Anisotropic chiral Rabi model with a Stark term: which of two sectors lies lower

A doublet (σz = ±1, σ₊ = σ₋† = |↑⟩⟨↓|) couples to untruncated oscillators a and b. In units of a's quantum,
H = a†a + 0.75b†b + 1.5σz − 0.1σz a†a + 0.4(aσ₊ + a†σ₋) + 0.2(b†σ₊ + bσ₋).
E₁ is the lowest energy among the states that H connects to |0,0,↓⟩ (no quanta in a, none in b), and E₂ the same for |0,0,↑⟩. Enclose E₂ − E₁.

Bounds are rounded outwards (lower ones down, upper ones up), and pivots are rounded down. Gaps come from the printed numbers.

First sector. aσ₊ annihilates |0,0,↓⟩, and b†σ₊ and a†σ₋ alternately generate |0,0,↓⟩, |0,1,↑⟩, |1,1,↓⟩, |1,2,↑⟩, |2,2,↓⟩, …. In this chain d(n) = ⟨n|H|n⟩ and β(n) = ⟨n−1|H|n⟩², counting sites from 0.
|j,j,↓⟩: d(2j) = j + 0.75j − 1.5 + 0.1j = 1.85j − 1.5, β(2j) = 0.16j.
|j,j+1,↑⟩: d(2j+1) = j + 0.75(j+1) + 1.5 − 0.1j = 1.65j + 2.25, β(2j+1) = 0.04(j+1).
Thus d = −1.5, 2.25, 0.35, 3.9, 2.2, 5.55, 4.05, 7.2, … and β = 0, 0.04, 0.16, 0.08, 0.32, 0.12, 0.48, 0.16, ….

Second sector. bσ₋ annihilates |0,0,↑⟩, and a†σ₋ and b†σ₊ alternately generate |0,0,↑⟩, |1,0,↓⟩, |1,1,↑⟩, |2,1,↓⟩, |2,2,↑⟩, ….
|j,j,↑⟩: d(2j) = j + 0.75j + 1.5 − 0.1j = 1.65j + 1.5, β(2j) = 0.04j.
|j+1,j,↓⟩: d(2j+1) = (j+1) + 0.75j − 1.5 + 0.1(j+1) = 1.85j − 0.4, β(2j+1) = 0.16(j+1).
Thus d = 1.5, −0.4, 3.15, 1.45, 4.8, 3.3, 6.45, 5.15, … and β = 0, 0.16, 0.04, 0.32, 0.08, 0.48, 0.12, 0.64, ….

In the first sector, ψ = (20, −1) has Σψ² = 401 and Σdψ² = −600 + 2.25 = −597.75, and the links subtract 2(20√0.04) ≥ 8, so ⟨H⟩ ≤ (−597.75 − 8)/401 ≤ −1.51. For any weight q > 0, a link can lower the energy by at most qψ(n)² + (β/q)ψ(n−1)², by a completed square. So H ≥ diag R, with R(n) = d(n) − q(n) − β(n+1)/q(n+1) and q(0) = 0. In the second sector, q(2j) = 0.8j and q(2j+1) = 0.8(j+1) give
R(2j) = 1.65j + 1.5 − 0.8j − 0.2 = 0.85j + 1.3,
R(2j+1) = 1.85j − 0.4 − 0.8(j+1) − 0.05 = 1.05j − 1.25.
Beyond site 3, R(n) ≥ R(5) = 0.85 ≥ x = −0.493, so there the pivots of H − x, eliminated inwards by p(n) = d(n) − x − β(n+1)/p(n+1), are at least q(n). From q(4) = 1.6, rounding down:
p(3): 1.943 − 0.08/1.6 → 1.893
p(2): 3.643 − 0.32/1.893 → 3.473
p(1): 0.093 − 0.04/3.473 → 0.081
p(0): 1.993 − 0.16/0.081 → 0.017
All are positive, so E₂ ≥ −0.493 > −1.51 ≥ E₁.

Conversely, for E₂, ψ = (4, −20, 1) has Σψ² = 417 and Σdψ² = 24 − 160 + 3.15 = −132.85, and the links subtract 2(80√0.16 + 20√0.04) ≥ 72, so ⟨H⟩ ≤ (−132.85 − 72)/417 ≤ −0.491. For E₁, q(2j) = 1.6j and q(2j+1) = 1.6(j+1) give
R(2j) = 1.85j − 1.5 − 1.6j − 0.025 = 0.25j − 1.525,
R(2j+1) = 1.65j + 2.25 − 1.6(j+1) − 0.1 = 0.05j + 0.55.
Beyond site 3, R(n) ≥ R(4) = −1.025 ≥ x = −1.512, and from q(4) = 3.2:
p(3): 5.412 − 0.32/3.2 → 5.312
p(2): 1.862 − 0.08/5.312 → 1.846
p(1): 3.762 − 0.16/1.846 → 3.675
p(0): 0.012 − 0.04/3.675 → 0.001
Hence 1.017 ≤ E₂ − E₁ ≤ −0.491 + 1.512 = 1.021.

With more digits, and the two gaps' sum relative to the splitting of about 1.02:
last site kept | E₁ | E₂ | both gaps/splitting | decided | time
1 | [−1.51093, −1.51063] | [−0.529, −0.480] | 0.048 | yes | 7 ms
2 | [−1.5108881, −1.5108846] | [−0.49195, −0.49133] | 6.1e-4 | yes | 8 ms
3 | [−1.510886711, −1.510886671] | [−0.491846, −0.491832] | 1.4e-5 | yes | 7 ms
So 1.019040 ≤ E₂ − E₁ ≤ 1.019055 from the last row, against 1.1 without the coupling. The last row's upper states have ⟨a†a⟩ ≈ 1.39e-4, ⟨b†b⟩ ≈ 0.00309 and ⟨σz⟩ ≈ −0.994, against ⟨a†a⟩ ≈ 0.962, ⟨b†b⟩ ≈ 0.00344 and ⟨σz⟩ ≈ −0.916 (uncertified).

With the couplings scaled by λ:
λ | E₂ − E₁
0.25 | [1.09, 1.10]
0.5 | [1.07, 1.08]
0.75 | [1.05, 1.06]
1 | [1.01, 1.02]
1.25 | [0.976, 0.977]
1.5 | [0.927, 0.928]
2 | [0.811, 0.812]